Band minimum with anisotropic spin–orbit coupling, in a square lattice with plane group p4gm

A spin-½ particle in the infinite plane has H = p² + p₁σy − 0.5 p₂σx + V, where p₁ and p₂ are the components of −i∇ along ∇x and across it (on the side of ∇y), and

V = −C₁ − 0.5 C₂ + 0.6 C₃
C₁ = cos x cos y
C₂ = sin 2x sin y − sin x sin 2y
C₃ = cos 3x cos y + cos x cos 3y

Lengths are in units of a/2π and energies of (2πħ/a)²/2m, for a square of side a. Reciprocal vectors G = (h, j) have integer entries, and |G|² = h² + j². Bound its least energy E₁ over all Bloch vectors.

Bounds are rounded outwards (lower ones down, upper ones up), and squared distances are rounded up. Percentages come from the printed numbers.

Term by term V ≥ −(1×1 + 0.5×2 + 0.6×2) = −3.2, and subdividing the cell proves V ≥ v = −1.16. First bound E₀, the least energy of p² + V, whose eigenfunction is positive and so fully symmetric.

function | t = p² | mean square
f₁ = 1 | 0 | 1
f₂ = cos x cos y | 2 | 1/4
f₃ = cos 2x + cos 2y | 4 | 1
f₄ = sin 2x sin y − sin x sin 2y | 5 | 1/2
f₅ = cos 2x cos 2y | 8 | 1/4
f₆ = cos 3x cos y + cos x cos 3y | 10 | 1/2
f₇ = sin 3x sin 2y − sin 2x sin 3y | 13 | 1/2
f₈ = cos 4x + cos 4y | 16 | 1
f₉ = cos 4x cos 2y + cos 2x cos 4y | 20 | 1/2

C₁f₁ = f₂
C₂f₁ = f₄
C₃f₁ = f₆
Vf₁ = −f₂ − 0.5 f₄ + 0.6 f₆
C₁f₂ = (1/4) f₁ + (1/4) f₃ + (1/4) f₅
C₂f₂ = −(1/4) f₄ + (1/4) f₇
C₃f₂ = (1/4) f₃ + (1/2) f₅ + (1/4) f₈ + (1/4) f₉
Vf₂ = −0.25 f₁ − 0.1 f₃ + 0.125 f₄ + 0.05 f₅ − 0.125 f₇ + 0.15 f₈ + 0.15 f₉

Orthogonal to f₁ and f₂, p² + V ≥ t + v ≥ 4 − 1.16 = 2.84. So E = −0.162 is a lower bound if the Schur complement of p² + V − E on f₁ and f₂ is nonnegative. Each other function lowers that by at most the product of its couplings over t + v − E, which leaves [[a, b], [b, c]], with
a = 0.162 − 0.125/4.002 − 0.18/9.002 ≥ 0.1107
c = 0.5405 − 0.01/3.002 − 0.0078125/4.002 − 0.000625/7.002 − 0.0078125/12.002 − 0.0225/15.002 − 0.01125/19.002 ≥ 0.5323
|b| = |−0.25 + 0.03125/4.002| ≤ 0.2422
As a > 0 and ac ≥ b², E₀ ≥ −0.162. From above, f₁ + u f₂ has energy (−0.5 u + 0.5 u²)/(1 + 0.25 u²), and u = 0.47 gives E₀ ≤ −0.118. More functions give −0.1513 ≤ E₀ ≤ −0.1512.

Without V the least energy is min [p² − |p|] = −0.25, so E₁ ≥ −1.410. Multiplying the minimizing spinor plane wave by that eigenfunction gives E₁ ≤ E₀ − 0.25 ≤ −0.401. Completing squares, H = (p₁ + 0.5σy)² + (p₂ − 0.25σx)² − 0.3125 + V. A gauge field, even a matrix one, can't bring the kinetic energy below that of the spinor's modulus, so this diamagnetic inequality gives E₁ ≥ E₀ − 0.3125 ≥ −0.464. Or give a share s of p² to the spin terms and the rest to V, and add the two parts' least energies. These rows include the best of s = 0.1, 0.2, …, 0.9:

s | spin part ≥ | lattice part ≥ | E₁ ≥
0.5 | −0.500 | −0.261 | −0.761
0.7 | −0.358 | −0.357 | −0.715
0.9 | −0.278 | −0.556 | −0.834

V's symmetries that keep the two axes, with the spin turned to match, and time reversal leave 1/4 of the zone, a quadrilateral with corners Γ = (0, 0), X = (1/2, 0), X′ = (0, 1/2) and M = (1/2, 1/2). Keep 218 spinor waves, and use H ≥ p² − |p| − 1.16 on the rest, with |p| ≥ |G| − max |k|, in a Schur complement at energy 0.5, to get a lower matrix. Cut the domain into cells, and let μ be the lower matrix's least eigenvalue at k, which is at most the lowest band there. For any point c, μ − |k − c|² is concave in k, so its least value at the corners bounds the whole cell. With rounded entries, eight triangles give E₁ ≥ −0.413:

corners | μ there | c | squared distance to c | least difference
Γ, X′, M | −0.212, −0.241, −0.240 | (0.25, 0.28) | 0.141, 0.111, 0.111 | −0.353
Γ, (1/4, 0), (1/4, 1/4) | −0.212, −0.360, −0.326 | (0.25, 0.06) | 0.067, 0.004, 0.037 | −0.364
(1/4, 0), (3/8, 1/8), (1/4, 1/4) | −0.360, −0.388, −0.326 | (0.37, 0.12) | 0.029, 0.001, 0.032 | −0.389
(1/4, 0), X, (3/8, 1/8) | −0.360, −0.410, −0.388 | (0.48, 0.01) | 0.053, 0.001, 0.025 | −0.413
(1/4, 1/4), (3/8, 1/8), (1/2, 1/4) | −0.326, −0.388, −0.367 | (0.4, 0.15) | 0.033, 0.002, 0.020 | −0.390
(1/4, 1/4), (1/2, 1/4), M | −0.326, −0.367, −0.240 | (0.46, 0.25) | 0.045, 0.002, 0.065 | −0.371
(3/8, 1/8), X, (1/2, 1/8) | −0.388, −0.410, −0.399 | (0.48, 0.02) | 0.023, 0.001, 0.012 | −0.411
(3/8, 1/8), (1/2, 1/8), (1/2, 1/4) | −0.388, −0.399, −0.367 | (0.48, 0.12) | 0.012, 0.001, 0.018 | −0.400

Ritz's value at about (0.492, 0), found by the bisection below, gives E₁ ≤ −0.409752. The slack is the distance to the best upper bound, as a share of E₀ − E₁ ≈ 0.259. Now bisect the worst cell repeatedly, each half keeping its parent's bound if that is better. Here the corner values and distances aren't rounded.

method | E₁ ≥ | slack | time
diamagnetic | −0.464 | 21% | –
sharing, s = 0.7 | −0.715 | 118% | –
two triangles | −0.4188 | 3.5% | 0.4 s
eight triangles | −0.41043 | 0.26% | 2.5 s
30 triangles | −0.409759 | 0.0027% | 9.7 s

So −0.409759 ≤ E₁ ≤ −0.409752. At Γ the band is at least −0.212, so the minimum isn't there. The spin terms gain between 1.03 and 1.04 times what they do without V. At other couplings:

spin–orbit terms times | E₀ − E₁ | without V | a near-best k
0.5 | [0.064, 0.065] | 0.063 | (0.25, 0)
1 | [0.258, 0.259] | 0.250 | (0.49, 0)
1.5 | [0.579, 0.580] | 0.563 | (0.24, 0)